Casimir bounds for V₁₀ as a square trapezohedron

All 10 sites are V⁴⁺ (s = 1/2). H = Σ J Sᵢ·Sⱼ over 16 bonds (model values, cm⁻¹):
J = 100 on 1–2, 1–8, 2–3, 3–4, 4–5, 5–6, 6–7, 7–8
J = 40 on 1–9, 2–10, 3–9, 4–10, 5–9, 6–10, 7–9, 8–10
Bound E₀, the lowest of its 1024 energies, by splitting H into solvable pieces.

Bounds, including those in the coupled state's steps, are rounded outwards (lower ones down, upper ones up). Gaps, the slack and its shares come from the printed numbers.

If H is a sum of pieces, E₀ is at least the sum of their lowest eigenvalues. S(A) sums the spins on the sites A, so S(A)² = Σ s(s+1) + 2Σ Sᵢ·Sⱼ. Two such spins of sizes a and b, coupled to c (written a ⊗ b → c), have S(A)·S(B) = [c(c+1) − a(a+1) − b(b+1)]/2. Images are under the 16 symmetries generated by (2 8)(3 7)(4 6) and (1 2 3 4 5 6 7 8)(9 10).

Minimizing each bond, E₀ ≥ −8×100×(1/2)×(1/2 + 1) − 8×40×(1/2)×(1/2 + 1) = −840. That would need S₉·S(1,3,5,7) = −4×0.75 = −3, below its minimum −1.5.

A star is a site with some of its neighbours. A linear program shares the couplings among stars:
  40 S₁·S(2,8,9) ≥ −40×(1/2)×(3/2 + 1) = −50 [8 images]
  10 S₁·S(2,8) ≥ −10×(1/2)×(1 + 1) = −10 [8 images]
Pairs in several pieces get their full J: 2×40 + 2×10 = 100 on 1–2 (and pairs equivalent by symmetry). So E₀ ≥ −8×50 − 8×10 = −480. Bicliques such as S(1,3)·S(2,9) gain nothing.

Any state's mean energy bounds E₀ from above. A collinear state with 2, 4, 6, 8, 9 down satisfies every bond and gives −8×25 − 8×10 = −280. In a coupled state Sᵢ acts as gᵢS(A) (projection theorem), with g = 1 at first. Joining A to B adds the energy K times the product S(A)·S(B), where K = Σ J gᵢgⱼ over the bonds between them:
  Align S(1,7,10) to 3/2: g = 1/3.
  Align S(2,4,9) to 3/2: g = 1/3.
  S(2,4,9) with S₃, 3/2 ⊗ 1/2 → 1: product (2 − 3.75 − 0.75)/2 = −1.25, K = 2×100×(1/3) + 40×(1/3) = 80, energy −100; g scales by (3.75 − 1.25)/2 = 5/4 and −1/4.
  S(2,3,4,9) with S₆, 1 ⊗ 1/2 → 3/2: product (3.75 − 2 − 0.75)/2 = 0.5, K = 0, energy 0; g scales by (2 + 0.5)/3.75 = 2/3 and 1/3.
  S(2,3,4,6,9) with S₅, 3/2 ⊗ 1/2 → 1: product (2 − 3.75 − 0.75)/2 = −1.25, K = 100×(5/18) + 100×(1/3) + 40×(5/18) = 650/9, energy −1625/18; g scales by (3.75 − 1.25)/2 = 5/4 and −1/4.
  S(2…6,9) with S₈, 1 ⊗ 1/2 → 3/2: product (3.75 − 2 − 0.75)/2 = 0.5, K = 0, energy 0; g scales by (2 + 0.5)/3.75 = 2/3 and 1/3.
  S(1,7,10) with S(2…6,8,9), 3/2 ⊗ 3/2 → 0: product (0 − 3.75 − 3.75)/2 = −3.75, K = 100×(25/108)×(1/3) + 2×100×(1/3)×(1/3) + 4×40×(25/108)×(1/3) + 100×(5/18)×(1/3) + 40×(5/18)×(1/3) + 40×(1/3)×(1/3) = 4835/81, energy < −223.8425.
So E₀ ≤ −100 − 1625/18 − 223.8425 < −414.12, with S = 0.

method | certified E₀ | relative gap to −447.58
16 bonds | ≥ −840.00 | 88%
+ 54 stars | ≥ −480.00 | 7.2%
+ 8 bicliques | ≥ −480.00 | 7.2%
+ mixtures of S(A)², S(B)², S(A)·S(B) (0.1 s) | ≥ −480.00 | 7.2%
SDP, ⟨O†O⟩ ≥ 0 for O linear in the spins (7 moments, <0.1 s) | ≥ −840.01 | 88%
SDP, O quadratic (63 moments, 0.1 s) | ≥ −448.94 | 0.30%
collinear | ≤ −280.00 | 37%
coupled | ≤ −414.12 | 7.5%
diagonalization (blocks ≤ 90, <0.1 s) | −447.59 to −447.58 | 0

Uncertified ⟨Sᵢ·Sⱼ⟩, averaged over images, in the ground state (coupled state in brackets): −0.424 (−0.383) on 1–2, −0.338 (−0.336) on 1–9. The last split's slack, −447.58 + 480 = 32.42, divides among its pieces by how far their means in that state (from unrounded correlations) exceed their minima:
piece | mean | minimum | share with images
40 S₁·S(2,8,9) | −47.46 | −50 | 63%
10 S₁·S(2,8) | −8.49 | −10 | 37%

Diagonalization finds S = 0 for the ground state. It puts other total spins, led by 1, above −405.14, so at least 42.44 cm⁻¹ higher.